Bounds from concavity in the t–J model on the zigzag ladder at n = 2/3

Spin-½ electrons move on an infinite one-dimensional lattice, and the operators c are projected so that no site is doubly occupied. The bonds are of two types:
  α (first neighbours): j–(j+1), with t = 1, J = 1
  β (second neighbours): j–(j+2), with t = 0.3, J = 0.09
Each site has four bonds.

  H = Σ_bonds [−t T_ij + J(S_i·S_j − (1/4) n_i n_j)],

with T_ij = Σ_σ (c†_iσ c_jσ + h.c.), n_i = n_i↑ + n_i↓ and S_i the spin at i. There are n = 2/3 electrons per site, and e is the ground-state energy per site. Let x = 0.3 be the hopping on the β bonds. What do energy bounds at other values of x prove about w = ⟨∂H/∂x⟩ per site, in any ground state at x = 0.3?

Bounds on e and w are rounded outwards (lower ones down, upper ones up). Gaps come from the printed numbers.

Here w = −⟨T_ij on β bonds⟩, averaged over equivalent terms. The ground state at x = 0.3 is a trial state at any other x, so e(x) ≤ e(0.3) + (x − 0.3)w. A lower bound at a larger x therefore limits w from below, and one at a smaller x from above.

Lower bounds come from Anderson's argument. In a symmetry-averaged state equivalent terms have equal means, so one cell of H − μ Σ n_i has the same mean as any cluster operator h with the same total coefficient for each type of term. That mean is at least the lowest level of h over all particle numbers. The coefficients are optimized on the sites 0 1 2 3 4, and then on 0 1 2 3 4 5 6 7 8 9, there with T_ij and S_i·S_j allowed on further pairs, in 8 s a point. Upper bounds are from matrix-product states of bond dimension up to 56. The gap between the two is given relative to the energy that the upper bound gains over uncorrelated sites, filled at random.

At x = 0.3, with sites numbered from 1 as listed, the coefficients on five sites, at μ = 0.16, round to
  h = −0.15(T_12 + T_45)/2 − 0.85(T_23 + T_34)/2 − 0.37(T_13 + T_35)/2 + 0.07 T_24 − 0.08(S_1·S_2 + S_4·S_5)/2 + 1.08(S_2·S_3 + S_3·S_4)/2 + 0.21(S_1·S_3 + S_3·S_5)/2 − 0.12 S_2·S_4 − 0.07(n_1 n_2 + n_4 n_5)/2 − 0.18(n_2 n_3 + n_3 n_4)/2 − 0.0825(n_1 n_3 + n_3 n_5)/2 + 0.06 n_2 n_4 − 0.11(n_1 + n_5)/2 − 0.15(n_2 + n_4)/2 + 0.1 n_3.
With 0, 1, 2, … electrons the lowest levels are about 0.00, −0.65, −1.02, −1.092, −1.092, −1.044. The proved minimum gives e ≥ −1.0925 + 0.16 × 2/3 ≥ −0.9859. A separate certificate, not shown, has less rounded coefficients, and its own minimum over all particle numbers gives −0.9857.

At x = 0.6, the coefficients on five sites, at μ = 0.406, round to
  h = −0.214(T_12 + T_45)/2 − 0.786(T_23 + T_34)/2 − 0.661(T_13 + T_35)/2 + 0.061 T_24 − 0.169(S_1·S_2 + S_4·S_5)/2 + 1.169(S_2·S_3 + S_3·S_4)/2 + 0.12(S_1·S_3 + S_3·S_5)/2 − 0.03 S_2·S_4 − 0.222(n_1 n_2 + n_4 n_5)/2 − 0.028(n_2 n_3 + n_3 n_4)/2 − 0.207(n_1 n_3 + n_3 n_5)/2 + 0.1845 n_2 n_4 − 0.067(n_1 + n_5)/2 − 0.343(n_2 + n_4)/2 + 0.004 n_3.
The levels are about 0.00, −0.82, −1.30, −1.382, −1.382, −1.31. The proved minimum gives e ≥ −1.3823 + 0.406 × 2/3 ≥ −1.1117. A separate certificate with less rounded coefficients gives −1.1115.

The table's other lower bounds, including all those on 10 sites, come from separate certificates that are not shown. Unless stated otherwise, what follows uses the better lower bound in each row.
x | lower bound, 5 sites | lower bound, 10 sites | upper bound | uncorrelated sites | gap
0 | −0.8779 | −0.8488 | – | – | –
0.075 | −0.9028 | −0.8703 | – | – | –
0.15 | −0.9292 | −0.8931 | −0.8781 | −0.1211 | 2.0%
0.225 | −0.9568 | −0.9172 | – | – | –
0.3 | −0.9857 | −0.9424 | −0.9245 | −0.1211 | 2.2%
0.45 | −1.0466 | −0.9957 | – | – | –
0.6 | −1.1115 | −1.0524 | −1.0284 | −0.1211 | 2.6%
0.9 | −1.2518 | −1.1746 | – | – | –
1.2 | −1.4045 | −1.3062 | – | – | –

The chords from x = 0.3 are:
  to 0: w ≤ (−0.9245 + 0.8488)/0.3 ≤ −0.252
  to 0.075: w ≤ (−0.9245 + 0.8703)/0.225 ≤ −0.240
  to 0.15: w ≤ (−0.9245 + 0.8931)/0.15 ≤ −0.209
  to 0.225: w ≤ (−0.9245 + 0.9172)/0.075 ≤ −0.097
  to 0.45: w ≥ (−0.9957 + 0.9245)/0.15 ≥ −0.475
  to 0.6: w ≥ (−1.0524 + 0.9245)/0.3 ≥ −0.427
  to 0.9: w ≥ (−1.1746 + 0.9245)/0.6 ≥ −0.417
  to 1.2: w ≥ (−1.3062 + 0.9245)/0.9 ≥ −0.425
So −0.417 ≤ w ≤ −0.252, from x = 0.9 and 0. The trial state has −0.323 (uncertified). With five sites the range is −0.534 to −0.155. The short chord to 0.45 is not the best, and over so small a step the gap 0.0179 amounts to 0.12 in w.

At x = 0.15 the best chords go to 0.6 and 0: w ≥ (−1.0524 + 0.8781)/0.45 ≥ −0.388 and w ≤ (−0.8781 + 0.8488)/0.15 ≤ −0.195, against −0.295 in the trial state.
At x = 0.6 the best chords go to 1.2 and 0.075: w ≥ (−1.3062 + 1.0284)/0.6 ≥ −0.463 and w ≤ (−1.0284 + 0.8703)/0.525 ≤ −0.301, against −0.367 in the trial state.
These two ranges overlap, so they do not prove that w changes at all. Concavity also fills in the table: e(0.375) is at least the average of −0.9424 and −0.9957, so at least −0.9691, and at most −0.9245 + 0.075 × (−0.252) ≤ −0.9434.